Lower bounds from smaller clusters, for K⁺ π⁺ p̄ μ⁻

Four point charges move in continuous three-dimensional space, with H = Σ pᵢ²/2mᵢ + Σᵢ<ⱼ qᵢqⱼ/rᵢⱼ and ħ = 1. Particles 1 to 4 are p̄, K⁺, π⁺, μ⁻, with charges −1, +1, +1, −1 and masses 8.88, 4.672, 1.321, 1 in muon masses, so that energies are in muonic hartree. Only Coulomb forces act, and nothing decays. E is the bottom of the spectrum, at zero total momentum. Labels such as 12 name groups of particles. Bound E by splitting H.

Bounds are rounded outwards (lower ones down, upper ones up), with each ν in the sums over pairs rounded down. Gaps, and percentages of them, come from the printed numbers.

If H is split into pieces, E is at least the sum of their ground energies. An attraction −g/r with kinetic energy νk²/2, where the momentum k is conjugate to the separation, has the ground energy −g²/(2ν). An isolated pair has ν = 1/mᵢ + 1/mⱼ:
attracting pairs | g | ν | energy alone
12 | 1 | 1/8.88 + 1/4.672 | −1.531
13 | 1 | 1/8.88 + 1/1.321 | −0.5750
24 | 1 | 1/4.672 + 1 | −0.4118
34 | 1 | 1/1.321 + 1 | −0.2846

Drop the repulsions (14, 23) and divide each particle's kinetic energy equally among its attractions. Rounded down, the pairs get ν₁₂ = 0.1633; ν₁₃ = 0.4348; ν₂₄ = 0.6070; ν₃₄ = 0.8785, so E ≥ −½[1/0.1633 + 1/0.4348 + 1/0.6070 + 1/0.8785] ≥ −5.6047. Better, particle 1 gives all to 12; 2 gives all to 12; 3 gives 0.77 to 13 and 0.23 to 34; 4 gives 0.59 to 24 and 0.41 to 34. Then ν₁₂ = 0.3266; ν₁₃ = 0.5828; ν₂₄ = 0.59; ν₃₄ = 0.5841, and E ≥ −½[1/0.3266 + 1/0.5828 + 1/0.59 + 1/0.5841] ≥ −4.0924.

At zero total momentum p₁ can be eliminated, and any combination Σcₙpₙ with cⱼ − cᵢ = 1 (and c₁ = 0) is conjugate to the separation of i and j. A semidefinite program picks
k₁₂ = p₂ + 0.281p₃ + 0.473p₄, ν₁₂ = 0.317
k₁₃ = 0.062p₂ + p₃ + 0.267p₄, ν₁₃ = 0.678
k₂₄ = −0.085p₂ + 0.15p₃ + 0.915p₄, ν₂₄ = 0.793
k₃₄ = 0.023p₂ − 0.402p₃ + 0.598p₄, ν₃₄ = 0.915
To three decimals, Σνk² is 0.326p₂² + 0.869p₃² + 1.11p₄² + 0.225p₂·p₃ + 0.224p₂·p₄ + 0.224p₃·p₄, and twice the kinetic energy is 0.327p₂² + 0.87p₃² + 1.113p₄² + 0.225p₂·p₃ + 0.225p₂·p₄ + 0.225p₃·p₄. Unrounded, the latter minus the former is positive semidefinite. So E ≥ −½[1/0.317 + 1/0.678 + 1/0.793 + 1/0.915] ≥ −3.4918.

A triple can also keep part of a repulsion. Each takes a positive part of the kinetic form, which fixes its three ν (rounded here, with their shares of the isolated values; the rest of each is spent in triples that lack that pair). Its energy is at least inf (hφ)/φ for its Hamiltonian h and any φ > 0 (Barta). Here log φ is a polynomial of 255 terms in compactified distances, and Bernstein expansions verify the infimum. With optimized shares:
123: potential −0.52/r₁₂ − 0.84/r₁₃ + 0.81/r₂₃, with ν₁₂ = 0.1693 (52%), ν₁₃ = 0.4397 (51%), ν₂₃ = 0.2401 (25%). Its pair 13 alone would have −0.8024, and the triple is above −0.80876.
124: potential −0.48/r₁₂ − 0.82/r₂₄ + 0.82/r₁₄, with ν₁₂ = 0.1573 (48%), ν₂₄ = 0.4590 (38%), ν₁₄ = 0.1248 (11%). Its pair 12 alone would have −0.7324, and the triple is above −0.73755.
134: potential −0.16/r₁₃ − 0.49/r₃₄ + 0.18/r₁₄, with ν₁₃ = 0.3037 (35%), ν₃₄ = 0.8369 (48%), ν₁₄ = 0.1607 (14%). Its pair 34 alone would have −0.1434, and the triple is above −0.14445.
234: potential −0.18/r₂₄ − 0.51/r₃₄ + 0.19/r₂₃, with ν₂₄ = 0.4754 (39%), ν₃₄ = 0.8853 (50%), ν₂₃ = 0.0753 (7.8%). Its pair 34 alone would have −0.1469, and the triple is above −0.14773.
So E ≥ −0.80876 − 0.73755 − 0.14445 − 0.14773 ≥ −1.8385.

Alternatively, keep all six forces. At each distance R of its nuclei, a hydrogen molecule's electrons lie above the clamped curve W(R), which includes 1/R and is bounded below separately. Let −ε(s) be the resulting lower bound on the nuclear motion sk²/2 + W, so that ε(0) = 1.1746. Reversing all charges, let 2 and 3 play the molecule's electrons, with an inverse mass of at least a = 0.214, and keep only the relative motion of 1 and 4, whose inverse masses, rounded down, add up to ν = 1.1126. Scaling gives s = ν/a ≥ 5.1, and E ≥ −ε/a = −1.0118/0.214 ≥ −4.7281. Better, give a share θ of the whole potential to this molecule, with a = 0.214, and the rest to a second, of opposite charges, in which 1 and 4 play the electrons, with inverse mass b = 0.1126. What is left lets the nuclei vibrate with s = (1.1126 − 2b)/a ≥ 4.1 and (0.971 − 2a)/b ≥ 4.8. So E ≥ −1.0118θ²/a − 1.0118(1 − θ)²/b, whose maximum, near θ = 0.655, is at least −3.0980. The value ε = 1.0118 isn't set by the well, but is all that is proved about W beyond R = 170.

From above, the separately calculated fragments 12 + 34 give E ≤ −1.8152, which 200 correlated Gaussians don't improve. Relative to that energy:
pieces | E ≥ | gap | seconds
pairs, equal shares | −5.6047 | 209% | –
pairs, tuned shares | −4.0924 | 125% | –
pairs, mixed momenta | −3.4918 | 92% | 0.07
triples | −1.8385 | 1.3% | 110
one hydrogen molecule | −4.7281 | 160% | –
two hydrogen molecules | −3.0980 | 71% | –
Thus −1.8385 ≤ E ≤ −1.8152, from the row for triples. Triples close 99% of the gap that pairs leave.

The rest is uncertified. The triples' own trial energies add up to −1.8253, so up to about 57% of their gap comes from bounding them, and the rest from the splitting. With the repulsions dropped, the best triples would give about −3.42. The last column is the loss, relative to |E|, of the best splitting without that triple and its copies.
triple | loss without it
123 | 24%
124 | 19%
134 | 2.1%
234 | 2.6%